H₅⁴⁺ as a trigonal bipyramid: a lower bound from the local energy of a combination of Slater functions

An electron moves around these fixed nuclei, with positions (x, y, z) in bohr:
  1: charge 1 at (0.81, 0, 0)
  2: charge 1 at (−0.4, 0.7, 0)
  3: charge 1 at (−0.4, −0.7, 0)
  4: charge 1 at (0, 0, 1.15)
  5: charge 1 at (0, 0, −1.15)
E is the ground-state energy. In atomic units, without the constant repulsion between the nuclei, H = −∇²/2 + V, where V is the sum over the nuclei of −(charge)/(distance from the nucleus). Write Δ for ∇².
A variational calculation with many Gaussians gives E ≈ −3.7228 (computed). The task is to prove a lower bound without a basis set.

Terms that are alike share a coefficient, and are written as sums:
  Σ is over all the nuclei
  Σ_A is over nuclei 1, 2 and 3
  Σ_B is over nuclei 4 and 5
  Σ_K is over the pairs (1, 2), (1, 3) and (2, 3), 1.4 apart
  Σ_L is over the pairs (1, 4), (1, 5), (2, 4), (2, 5), (3, 4) and (3, 5), 1.4 apart
  Σ_T is over the triple (1, 2, 3)
  Σ_U is over the triples (1, 2, 4), (1, 2, 5), (1, 3, 4), (1, 3, 5), (2, 3, 4) and (2, 3, 5)
Inside a sum, a, b and d are the electron's distances from the first, second and third nucleus. So |∇a| = 1 and Δa = 2/a, and c = ∇a·∇b is the cosine of the angle between the directions to the two nuclei. Also r² = x² + y² + z².

For a positive function P, which may have cusps but no kink across a surface, the local energy of φ = P is
  W = Hφ/φ = V − ΔP/(2P).
For any state ψ, integration by parts gives ⟨ψ|H − W|ψ⟩ = ∫|∇ψ − ψ∇φ/φ|²/2 ≥ 0, so E ≥ inf W (Barta's inequality). If P is a linear combination of fixed functions, W ≥ a given bound is one linear constraint on the coefficients for each point, so the best bound comes from linear programs, and needs no integrals. Only a few constraints are active. Adding a multiple of f to P changes W at the rate ((V − W)f − Δf/2)/P. The sum of these rates, weighted by the active constraints' Lagrange multipliers, is the rate at which the best bound starts to change, so it gives the coefficient's sign. The exception is an f that outgrows P far away, as a negative coefficient would then make P negative. Limits are for ε → 0⁺. Where W diverges, the constraint is that its leading coefficient is not negative, and the rates are those of that coefficient. The rates use the printed coefficients. Multipliers and optimized values are only computed. The multipliers add up to 1, apart from those where W diverges, and negligible ones are left out. “Proved” means that P > 0 and W ≥ the bound were verified for all configurations by interval arithmetic on boxes, with 1/r as a coordinate far away, and with each pole bounded through its coefficient. Proved bounds are rounded down, and the gaps and their percentages come from the bounds and E as printed.

Far away, W tends to −k²/2 if P falls off as exp(−kr), so the bound can only approach E if k ≤ √(−2E) ≈ 2.73. Start with equal orbitals on all the nuclei, P = Σ(exp(−2.6a)). At a nucleus, W has a pole with coefficient 2.6/P minus the charge. For one nucleus of each kind:
  nucleus 1: P ≈ 1.104, coefficient 1.355
  nucleus 4: P ≈ 1.080, coefficient 1.407
No pole is negative, and E ≥ −5.9 is proved, which leaves a gap of 2.2 to the computed E. W is lowest at (0, 0, 0), 0.81 from nuclei 1, 2 and 3, which is constraint (1).

Each new term comes from a scan of simple ones, with exponents and constants sized from the variational calculation. Every candidate in turn is added, with all the coefficients roughly optimized, and is set aside if that fails or makes them very large. One of the rest is picked by how close its bound comes to the computed E, with a penalty for a long formula. The other candidates shown are sampled afterwards, favouring those that gain, but leaving out any that beat it or nearly tie. Pairs of the candidates shown are tried too, though some may be skipped. A pair is kept only if it looks clearly better than those tried that include the term picked and have no tiny coefficient. The search also tries dropping a term that it added earlier. These tries are reported only when they are adopted.

Round 1. About 70 candidates are tried for a term βf, including these:
  f = Σ_A(exp(−2.6a)), Δf = Σ_A((6.76 − 5.2/a) exp(−2.6a)).
  f = Σ_B(a exp(−4a)), Δf = Σ_B((2/a − 16 + 16a) exp(−4a)).
  f = exp(−2.6√(2 + r²)), Δf = (6.76r²/(2 + r²) + 2.6r²/((2 + r²)√(2 + r²)) − 7.8/√(2 + r²)) exp(−2.6√(2 + r²)).
  f = Σ_L((a + b)² exp(−1.3a − 1.3b)), Δf = Σ_L((4(a + b)/a − 2.6(a + b)²/a + 4(a + b)/b − 2.6(a + b)²/b + 4(1 + c) − 10.4(1 + c)(a + b) + 3.38(1 + c)(a + b)²) exp(−1.3a − 1.3b)). It outgrows P far away, so β ≥ 0.
  f = Σ_L(exp(−1.3a − 1.3b)/(a + b)), Δf = Σ_L((−2.6/(a(a + b)) − 2.6/(b(a + b)) + 3.38(1 + c)/(a + b) − 2/(a(a + b)²) − 2/(b(a + b)²) + 5.2(1 + c)/(a + b)² + 4(1 + c)/(a + b)³) exp(−1.3a − 1.3b)).
  f = Σ_L((b − a) exp(−2.6b)), Δf = Σ_L((−2/a + 2/b − 10.4 + 5.2a/b − 6.76a + 6.76b + 5.2c) exp(−2.6b)).
  f = Σ_K((a − b)² exp(−1.3a − 1.3b)), Δf = Σ_K((4(a − b)/a − 2.6(a − b)²/a − 4(a − b)/b − 2.6(a − b)²/b + 4(1 − c) + 3.38(1 + c)(a − b)²) exp(−1.3a − 1.3b)).
With all the coefficients optimized again:
  f | rate at (1) | best β | bound
  Σ_A(exp(−2.6a)) | 0.16 | 1.4 | −5.74
  Σ_B(a exp(−4a)) | −0.071 | −0.90 | −5.77
  exp(−2.6√(2 + r²)) | 0.17 | 48 | −4.15
  Σ_L((a + b)² exp(−1.3a − 1.3b)) | 5.4 | 0.58 | −4.92
  Σ_L(exp(−1.3a − 1.3b)/(a + b)) | 0.33 | 6.1 | −5.33
  Σ_L((b − a) exp(−2.6b)) | 1.7 | 0.16 | −5.56
  Σ_K((a − b)² exp(−1.3a − 1.3b)) | −2.4 | −0.76 | −4.74
Keep exp(−2.6√(2 + r²)), so that P = Σ(exp(−2.6a)) + β exp(−2.6√(2 + r²)).
With β = 50, E ≥ −4.16 is proved, which leaves a gap of 0.44.
At the optimum, the active constraint is:
  (1) (0, 0, 0.74), 0.41 from nucleus 4: multiplier 1

Round 2. About 70 candidates are tried for a term γf, including these:
  f = Σ_L((a − b) exp(−2.6a)), Δf = Σ_L((2/a − 2/b − 10.4 + 5.2b/a + 6.76a − 6.76b + 5.2c) exp(−2.6a)).
  f = Σ_U(exp(−0.87a − 0.87b − 0.87d)).
  f = Σ_K(exp(−1.3a − 1.3b)/(a + b)), Δf = Σ_K((−2.6/(a(a + b)) − 2.6/(b(a + b)) + 3.38(1 + c)/(a + b) − 2/(a(a + b)²) − 2/(b(a + b)²) + 5.2(1 + c)/(a + b)² + 4(1 + c)/(a + b)³) exp(−1.3a − 1.3b)).
  f = Σ_A(exp(−2.6a)).
  f = Σ_L((b² − a²) exp(−4b)), Δf = Σ_L((8a²/b − 24b − 16a² + 16ac + 16b²) exp(−4b)).
With all the coefficients optimized again:
  f | rate at (1) | best γ | bound
  Σ_L((a − b) exp(−2.6a)) | 0.88 | 0.16 | −4.02
  Σ_U(exp(−0.87a − 0.87b − 0.87d)) | 0.33 | 2.0 | −3.89
  Σ_K(exp(−1.3a − 1.3b)/(a + b)) | −0.14 | −0.20 | −4.12
  Σ_A(exp(−2.6a)) | −0.34 | −0.24 | −4.08
  Σ_L((b² − a²) exp(−4b)) | 4.0 | 0.064 | −3.99
Keep Σ_U(exp(−0.87a − 0.87b − 0.87d)), so that P = Σ(exp(−2.6a)) + β exp(−2.6√(2 + r²)) + γ Σ_U(exp(−0.87a − 0.87b − 0.87d)).
With γ = 2 and β = 55, E ≥ −3.89 is proved, which leaves a gap of 0.17.
At the optimum, the active constraints are:
  (1) (0.7, 0, 1.2), 0.70 from nucleus 4: multiplier 0.93
  (2) (0.58, 0, 0), 0.23 from nucleus 1: multiplier 0.07

Round 3. About 70 candidates are tried for a term δf, including these:
  f = exp(−2.6√(1 + r²)), Δf = (6.76r²/(1 + r²) + 2.6r²/((1 + r²)√(1 + r²)) − 7.8/√(1 + r²)) exp(−2.6√(1 + r²)).
  f = Σ_U((a + b + d) exp(−0.87a − 0.87b − 0.87d)).
  f = Σ_K(b² exp(−2.6a) + a² exp(−2.6b)), Δf = Σ_K((6 − 5.2b²/a + 6.76b² − 10.4bc) exp(−2.6a) + (6 − 5.2a²/b + 6.76a² − 10.4ac) exp(−2.6b)). It outgrows P far away, so δ ≥ 0.
  f = Σ_L((b − a) exp(−2.6b)).
With all the coefficients optimized again:
  f | rates at (1), (2) | weighted sum | best δ | bound
  exp(−2.6√(1 + r²)) | −0.0051, −0.027 | −0.0066 | −10 | −3.837
  Σ_U((a + b + d) exp(−0.87a − 0.87b − 0.87d)) | 0.37, −0.62 | 0.30 | 0.35 | −3.835
  Σ_K(b² exp(−2.6a) + a² exp(−2.6b)) | −0.19, −1.2 | −0.26 | no gain (meaning under about 1% of what is left to gain)
  Σ_L((b − a) exp(−2.6b)) | 0.18, 0.12 | 0.18 | 0.095 | −3.869
Keep Σ_U((a + b + d) exp(−0.87a − 0.87b − 0.87d)), so that P = Σ(exp(−2.6a)) + β exp(−2.6√(2 + r²)) + γ Σ_U(exp(−0.87a − 0.87b − 0.87d)) + δ Σ_U((a + b + d) exp(−0.87a − 0.87b − 0.87d)).
With δ = 0.4, γ = 2.2 and β = 20, E ≥ −3.837 is proved, which leaves a gap of 0.11.
At the optimum, the active constraints are:
  (1) (0.67, 0.42, 0), 0.44 from nucleus 1: multiplier 0.9
  (2) (0.9, 0, 0.5), 0.51 from nucleus 1: multiplier 0.1

Round 4. So far k = 2.6. Try other values in P = Σ(exp(−ka)) + β exp(−k√(2 + r²)) + γ Σ_U(exp(−ka/3 − kb/3 − kd/3)) + δ Σ_U((a + b + d) exp(−ka/3 − kb/3 − kd/3)), with k/3 rounded up to two digits, optimizing the coefficients for each:
  k = 1.9: −4.156
  k = 2.1: −3.951
  k = 2.3: −3.851
  k = 2.5: −3.840
  k = 2.6: −3.835
  k = 2.7: −3.832
Keep k = 2.7, so that P = Σ(exp(−2.7a)) + β exp(−2.7√(2 + r²)) + γ Σ_U(exp(−0.9a − 0.9b − 0.9d)) + δ Σ_U((a + b + d) exp(−0.9a − 0.9b − 0.9d)).
With δ = 0.6, γ = 1.9 and β = 30, E ≥ −3.835 is proved, which leaves a gap of 0.11.
At the optimum, the active constraints are:
  (1) (1.6, 0, 0), 0.79 from nucleus 1: multiplier 0.48
  (2) (0.46, 0, 0), 0.35 from nucleus 1: multiplier 0.44
  (3) (1, 0, 0.6), 0.63 from nucleus 1: multiplier 0.08

Round 5. About 70 candidates are tried for a term ηf, including these:
  f = Σ_K(ab exp(−5a − 5b)), Δf = Σ_K((2a/b + 2b/a − 10a(2 + c) − 10b(2 + c) + 2c + 50ab(1 + c)) exp(−5a − 5b)).
  f = Σ_T((a + b + d) exp(−0.9a − 0.9b − 0.9d)).
  f = Σ_A(a exp(−2.7a)), Δf = Σ_A((2/a − 10.8 + 7.29a) exp(−2.7a)).
  f = Σ_A(exp(−4a)), Δf = Σ_A((16 − 8/a) exp(−4a)).
  f = Σ_A(exp(−2.7a)), Δf = Σ_A((7.29 − 5.4/a) exp(−2.7a)).
  f = z² exp(−4√(2 + r²)), Δf = (2 + 16r²z²/(2 + r²) + 4r²z²/((2 + r²)√(2 + r²)) − 28z²/√(2 + r²)) exp(−4√(2 + r²)).
  f = Σ_K(exp(−1.35a − 1.35b)/(a + b)), Δf = Σ_K((−2.7/(a(a + b)) − 2.7/(b(a + b)) + 3.645(1 + c)/(a + b) − 2/(a(a + b)²) − 2/(b(a + b)²) + 5.4(1 + c)/(a + b)² + 4(1 + c)/(a + b)³) exp(−1.35a − 1.35b)).
With all the coefficients optimized again:
  f | rates at (1), (2), (3) | weighted sum | best η | bound
  Σ_K(ab exp(−5a − 5b)) | −0.000079, 0.0015, −0.00028 | 0.00060 | 19 | −3.824
  Σ_T((a + b + d) exp(−0.9a − 0.9b − 0.9d)) | 0.029, −0.0076, 0.028 | 0.013 | 2.8 | −3.809
  Σ_A(a exp(−2.7a)) | 0.38, −0.024, 0.18 | 0.19 | 0.68 | −3.781
  Σ_A(exp(−4a)) | −0.20, 0.030, −0.15 | −0.095 | −0.33 | −3.801
  Σ_A(exp(−2.7a)) | 0.066, 0.099, 0.0066 | 0.076 | 0.73 | −3.808
  z² exp(−4√(2 + r²)) | −0.00038, −0.00097, 0.00018 | −0.00059 | −73 | −3.802
  Σ_K(exp(−1.35a − 1.35b)/(a + b)) | −0.064, 0.27, −0.070 | 0.082 | 0.22 | −3.824
Keep Σ_A(a exp(−2.7a)), so that P = Σ(exp(−2.7a)) + β exp(−2.7√(2 + r²)) + γ Σ_U(exp(−0.9a − 0.9b − 0.9d)) + δ Σ_U((a + b + d) exp(−0.9a − 0.9b − 0.9d)) + η Σ_A(a exp(−2.7a)).
With η = 0.7, δ = 0.9, γ = 3.3 and β = 5, E ≥ −3.783 is proved, which leaves a gap of 0.060.
At the optimum, the active constraints are:
  (1) (−0.04, 0.67, 0), 0.36 from nucleus 2: multiplier 0.48
  (2) (0, 0, 2.2), 1.1 from nucleus 4: multiplier 0.37
  (3) (0, 0, 0), 0.81 from nuclei 1, 2 and 3: multiplier 0.15

Round 6. About 70 candidates are tried for a term ζf, including these:
  f = Σ_K(exp(−2.7a − 1.35b) + exp(−1.35a − 2.7b)), Δf = Σ_K((−5.4/a − 2.7/b + 1.8225(5 + 4c)) exp(−2.7a − 1.35b) + (−2.7/a − 5.4/b + 1.8225(5 + 4c)) exp(−1.35a − 2.7b)).
  f = Σ_L(exp(−1.35a − 2.7b)), Δf = Σ_L((−2.7/a − 5.4/b + 1.8225(5 + 4c)) exp(−1.35a − 2.7b)).
  f = Σ_A(exp(−2.7a)).
  f = Σ_L((a + b)² exp(−1.35a − 1.35b)), Δf = Σ_L((4(a + b)/a − 2.7(a + b)²/a + 4(a + b)/b − 2.7(a + b)²/b + 4(1 + c) − 10.8(1 + c)(a + b) + 3.645(1 + c)(a + b)²) exp(−1.35a − 1.35b)). It outgrows P far away, so ζ ≥ 0.
  f = Σ_L(exp(−2.7b)/(1 + a)), Δf = Σ_L((−5.4/(b(1 + a)) + 7.29/(1 + a) − 2/(a(1 + a)²) + 5.4c/(1 + a)² + 2/(1 + a)³) exp(−2.7b)).
With all the coefficients optimized again:
  f | rates at (1), (2), (3) | weighted sum | best ζ | bound
  Σ_K(exp(−2.7a − 1.35b) + exp(−1.35a − 2.7b)) | 0.18, −0.0084, 0.038 | 0.089 | 0.35 | −3.760
  Σ_L(exp(−1.35a − 2.7b)) | −0.044, −0.11, −0.055 | −0.070 | −0.41 | −3.758
  Σ_A(exp(−2.7a)) | 0.134, −0.0271, −0.185 | 0.027 | 0.19 | −3.779
  Σ_L((a + b)² exp(−1.35a − 1.35b)) | −0.54, 2.2, −0.26 | 0.52 | 0.017 | −3.778
  Σ_L(exp(−2.7b)/(1 + a)) | −0.099, −0.12, −0.11 | −0.11 | −0.24 | −3.762
Keep Σ_L(exp(−1.35a − 2.7b)), so that P = Σ(exp(−2.7a)) + β exp(−2.7√(2 + r²)) + γ Σ_U(exp(−0.9a − 0.9b − 0.9d)) + δ Σ_U((a + b + d) exp(−0.9a − 0.9b − 0.9d)) + η Σ_A(a exp(−2.7a)) + ζ Σ_L(exp(−1.35a − 2.7b)).
With ζ = −0.4, η = 0.73, δ = 0.85, γ = 3.42 and β = 4, E ≥ −3.759 is proved, which leaves a gap of 0.036.
At the optimum, the active constraints are:
  (1) (0.1, 0.9, 0), 0.54 from nucleus 2: multiplier 0.732
  (2) (−0.2, 0.35, 0.89), 0.48 from nucleus 4: multiplier 0.22
  (3) (0, 0, 0), 0.81 from nuclei 1, 2 and 3: multiplier 0.04
  (4) (0, 0, 0.8), 0.35 from nucleus 4: multiplier 0.008
  (5) (ε − 0.4, 0.7, 0), on nucleus 2: the coefficient of 1/ε in W, multiplier 0.15

Round 7. About 60 candidates are tried for a term κf, including these:
  f = Σ_B(exp(−4a)), Δf = Σ_B((16 − 8/a) exp(−4a)).
  f = Σ_T(abd exp(−0.9a − 0.9b − 0.9d)). It outgrows P far away, so κ ≥ 0.
  f = Σ_L((b² − a²) exp(−4b)).
  f = Σ_B(exp(−2.7a)/(1 + a)), Δf = Σ_B((−5.4/(a(1 + a)) + 7.29/(1 + a) − 2/(a(1 + a)²) + 5.4/(1 + a)² + 2/(1 + a)³) exp(−2.7a)).
With all the coefficients optimized again:
  f | rates at (1), (2), (3), (4), (5) | weighted sum | best κ | bound
  Σ_B(exp(−4a)) | −0.018, −0.067, −0.035, 0.11, −0.0022 | −0.029 | −0.25 | −3.753
  Σ_T(abd exp(−0.9a − 0.9b − 0.9d)) | −0.014, −0.0043, −0.011, −0.027, −0.047 | −0.019 | no gain
  Σ_L((b² − a²) exp(−4b)) | 0.026, 1.3, 0.085, 2.2, −0.0044 | 0.33 | 0.034 | −3.747
  Σ_B(exp(−2.7a)/(1 + a)) | −0.029, −0.017, −0.048, 0.15, −0.0056 | −0.027 | −0.29 | −3.753
Keep Σ_L((b² − a²) exp(−4b)), so that P = Σ(exp(−2.7a)) + β exp(−2.7√(2 + r²)) + γ Σ_U(exp(−0.9a − 0.9b − 0.9d)) + δ Σ_U((a + b + d) exp(−0.9a − 0.9b − 0.9d)) + η Σ_A(a exp(−2.7a)) + ζ Σ_L(exp(−1.35a − 2.7b)) + κ Σ_L((b² − a²) exp(−4b)).
With κ = 0.034, ζ = −0.46, η = 0.77, δ = 0.74, γ = 3.1 and β = 8, E ≥ −3.748 is proved, which leaves a gap of 0.025.
At the optimum, the active constraints are:
  (1) (0.1, 0.8, 0), 0.51 from nucleus 2: multiplier 0.77
  (2) (−0.21, 0.37, 0.97), 0.46 from nucleus 4: multiplier 0.22
  (3) (0, 0, 1.35), 0.20 from nucleus 4: multiplier 0.01
  (4) (ε − 0.4, 0.7, 0), on nucleus 2: the coefficient of 1/ε in W, multiplier 0.11

Round 8. About 60 candidates are tried for a term νf, including these:
  f = Σ_L(ab exp(−2a − 2b)), Δf = Σ_L((2a/b + 2b/a − 8a − 8b + 2c + 8ab − 4ac − 4bc + 8abc) exp(−2a − 2b)).
  f = Σ_L(ab exp(−5a − 5b)), Δf = Σ_L((2a/b + 2b/a − 10a(2 + c) − 10b(2 + c) + 2c + 50ab(1 + c)) exp(−5a − 5b)).
  f = Σ_K(b² exp(−2.7a) + a² exp(−2.7b)), Δf = Σ_K((6 − 5.4b²/a + 7.29b² − 10.8bc) exp(−2.7a) + (6 − 5.4a²/b + 7.29a² − 10.8ac) exp(−2.7b)). It outgrows P far away, so ν ≥ 0.
  f = z² exp(−4√(1 + r²)), Δf = (2 + 16r²z²/(1 + r²) + 4r²z²/((1 + r²)√(1 + r²)) − 28z²/√(1 + r²)) exp(−4√(1 + r²)).
With all the coefficients optimized again:
  f | rates at (1), (2), (3), (4) | weighted sum | best ν | bound
  Σ_L(ab exp(−2a − 2b)) | 0.0021, 0.028, −0.14, −0.063 | −0.00055 | no gain
  Σ_L(ab exp(−5a − 5b)) | −0.00041, 0.00079, 0.00022, −0.00080 | −0.00023 | −15 | −3.7450
  Σ_K(b² exp(−2.7a) + a² exp(−2.7b)) | −0.65, −0.52, −0.67, 2.1 | −0.39 | no gain
  z² exp(−4√(1 + r²)) | −0.0027, 0.0038, −0.0026, 0 | −0.0013 | −6.5 | −3.7407
Keep z² exp(−4√(1 + r²)), so that P = Σ(exp(−2.7a)) + β exp(−2.7√(2 + r²)) + γ Σ_U(exp(−0.9a − 0.9b − 0.9d)) + δ Σ_U((a + b + d) exp(−0.9a − 0.9b − 0.9d)) + η Σ_A(a exp(−2.7a)) + ζ Σ_L(exp(−1.35a − 2.7b)) + κ Σ_L((b² − a²) exp(−4b)) + νz² exp(−4√(1 + r²)).
With ν = −7, κ = 0.032, ζ = −0.4, η = 0.73, δ = 0.897, γ = 3.44 and β = 1.9, E ≥ −3.7413 is proved, which leaves a gap of 0.019.

In all, P = Σ(exp(−2.7a)) + 1.9 exp(−2.7√(2 + r²)) + 3.44 Σ_U(exp(−0.9a − 0.9b − 0.9d)) + 0.897 Σ_U((a + b + d) exp(−0.9a − 0.9b − 0.9d)) + 0.73 Σ_A(a exp(−2.7a)) − 0.4 Σ_L(exp(−1.35a − 2.7b)) + 0.032 Σ_L((b² − a²) exp(−4b)) − 7z² exp(−4√(1 + r²))
gives E ≥ −3.7413. The gap is 0.50% of the binding energy, −E.